Two-sided bounds on the π ionization energies of 3-aminoaniline

3-Aminoaniline, C₆H₈N₂, is the planar ring C(NH₂)–CH–C(NH₂)–CH–CH–CH, numbered 1 to 6 in that order, with N7 on C1 and N8 on C3. The ring atoms lie on a circle in the yz plane, with z pointing from its centre to C2 and numbers increasing from +z towards +y, and outside bonds are radial (120° angles within substituents). Its bonds, and their symmetric copies, are C1–C2 = 1.41, C3–C4 = 1.41, C4–C5 = 1.39, C1–N7 = 1.38, N–H = 1.01 and C–H = 1.09 Å. Ĥ is the Coulomb Hamiltonian of 10 π electrons (48 more are frozen) in 8 orbitals: π₁² π₂² π₃² π₄² π₅² of Hartree–Fock (RHF) in cc-pVDZ, and the 3 virtual π combinations closest to the STO-3G space. Its rounded integrals define a finite-basis problem, not the continuum one. Energies are in eV, with totals counted from E(RHF) = −340.789 Eh. The Fock levels are π₁ −14.50 (18% each on C1 and C3), π₂ −13.08 (35% each on N7 and N8), π₃ −10.91 (27% on C5), π₄ −8.04 (48% on C2), π₅ −7.13 (31% each on C4 and C6), π₆ 7.21 (38% on C5), π₇ 7.66 (29% each on C1 and C3) and π₈ 13.33 (18% each on C1 and C3). Percentages are uncertified weights of orbitals on atoms and, below, of vectors in excitations i → a of the RHF determinant (only the largest are listed).

ψ is the lowest of 606 ¹A₁ states (in C₂v). Bound the vertical ionization energies I₁ ≤ I₂ ≤ …, counted within each symmetry, to ²A₂ and ²B₁ states of C₆H₈N₂⁺ in the same orbitals, with trial spaces of up to n + 1 holes and n particles (1h, 2h1p, …) and sharp floors under higher levels. Bounds are rounded outwards. Widths are taken from the printed bounds; other table entries, intermediate steps and diagnostics use unrounded values.

As exceptions, the intervals for I + ε and comparisons between bounds come from the printed numbers. In the tables, the Ritz value θ₁ is an upper bound, and so is rounded up.

A converged Temple bound fixes ψ's energy at −1.6074. Counted from there, Ritz values θ_j are upper bounds on I_j. Let W be the Gram matrix of their residuals, with W₁₁ = σ₁². Let β_m be level m + 1, rounded down after an untimed diagonalization and proved by a Cholesky factorization, so that I_(m+1) ≥ β_m. If θ_m < β_m, the eigenvalues of the m×m matrix θ_j δ_jk − W_jk/√((β_m − θ_j)(β_m − θ_k)) are lower bounds on I₁ to I_m (Lehmann; Temple for m = 1).

²A₂ has 1170 states, beginning with 89% π₅ hole, 75% π₂ hole, 57% π₄ π₅ → π₆ and 43% π₅² → π₇, and β₁ = 11.85, β₂ = 13.35 and β₃ = 14.57. The bare π₅ hole has θ = 7.134 + 1.607, and 32% of its variance is from 2h1p terms; its largest part is 7.3% π₃ π₅ → π₆. At 3h2p, θ₁ = 6.876, θ₂ = 12.087, W₁₁ = 3.696, W₂₂ = 7.050 and |W₁₂| = 0.4803. Temple gives I₁ ≥ 6.876 − 3.696/(11.85 − 6.876) ≈ 6.13. For m = 2 the diagonal is 6.876 − 3.696/6.474 = 6.31 and 12.087 − 7.050/1.263 = 6.51, and the coupling 0.4803/√(6.474×1.263) = 0.168, so I₁ ≥ 6.20 and I₂ ≥ 6.59.
space | size | ms | θ₁ | σ₁ | I₁ ≥ (m = 1) | I₁ ≥ (m = 2) | I₁ ≥ (m = 3) | I₂ without β₁
1h | 2 | 4 | 8.75 | 6.19 | −3.58 | – | – | ≤ 14.69
2h1p | 39 | 6 | 7.92 | 5.26 | 0.89 | – | – | ≤ 13.36
3h2p | 233 | 9 | 6.88 | 1.92 | 6.13 | 6.20 | −19.23 | [6.59, 12.09]
4h3p | 637 | 42 | 6.81 | 1.14 | 6.54 | 6.60 | 6.63 | [11.04, 11.91]
5h4p | 1009 | 160 | 6.7807 | 0.233 | 6.7698 | 6.7723 | 6.7735 | [11.789, 11.854]
6h5p | 1150 | 170 | 6.7800 | 0.0967 | 6.7780 | 6.7784 | 6.7787 | [11.8413, 11.8513]
At 6h5p, m = 3 is 1.5 times as tight as Temple. At 3h2p, m = 3 is 35 times looser than Temple.

²B₁ has 1182 states, beginning with 88% π₄ hole, 78% π₃ hole, 60% π₁ hole and 66% π₄ π₅ → π₇, and β₁ = 9.86, β₂ = 12.71 and β₃ = 13.62. The bare π₄ hole has θ = 8.038 + 1.607, and 32% of its variance is from 2h1p terms; its largest part is 7.0% π₄ π₅² → π₇². At 3h2p, Temple gives I₁ ≥ 7.758 − 1.924²/(9.86 − 7.758) ≈ 5.99.
space | size | ms | θ₁ | σ₁ | I₁ ≥ (m = 1) | I₁ ≥ (m = 2) | I₁ ≥ (m = 3) | I₂ without β₁ | I₃ without β₂
1h | 3 | 6 | 9.65 | 6.20 | −170 | −215 | – | [−2.73, 12.52] | ≤ 16.11
2h1p | 41 | 6 | 8.79 | 5.20 | −16.33 | −8.28 | – | [2.00, 11.19] | ≤ 14.24
3h2p | 237 | 9 | 7.76 | 1.92 | 5.99 | 6.97 | 1.92 | [8.13, 10.02] | [8.59, 12.97]
4h3p | 643 | 38 | 7.69 | 1.14 | 7.08 | 7.42 | 7.44 | [9.43, 9.90] | [10.51, 12.77]
5h4p | 1018 | 120 | 7.6613 | 0.224 | 7.6383 | 7.6512 | 7.6528 | [9.845, 9.866] | [12.54, 12.72]
6h5p | 1162 | 190 | 7.6607 | 0.0977 | 7.6562 | 7.6587 | 7.6590 | [9.8605, 9.8642] | [12.693, 12.716]
At 5h4p, m = 3 is 2.7 times as tight as Temple. At 3h2p, m = 3 is 3.3 times looser than Temple.

The best bounds, including those from β, compare with Koopmans' theorem (ε is the Fock level, as rounded) as follows, for the distinct tabulated levels enclosed to within 2 eV:
state | largest part | I | width/I | Koopmans' −ε | I + ε
1 ²A₂ | 89% π₅ hole | [6.7787, 6.7800] | 0.019% | 7.13 | [−0.3513, −0.3500]
1 ²B₁ | 88% π₄ hole | [7.6590, 7.6607] | 0.022% | 8.04 | [−0.3810, −0.3793]
2 ²B₁ | 78% π₃ hole | [9.8605, 9.8642] | 0.038% | 10.91 | [−1.0495, −1.0458]
2 ²A₂ | 75% π₂ hole | [11.85, 11.8513] | 0.011% | 13.08 | [−1.2300, −1.2287]
3 ²B₁ | 60% π₁ hole | [12.71, 12.716] | 0.047% | 14.50 | [−1.790, −1.784]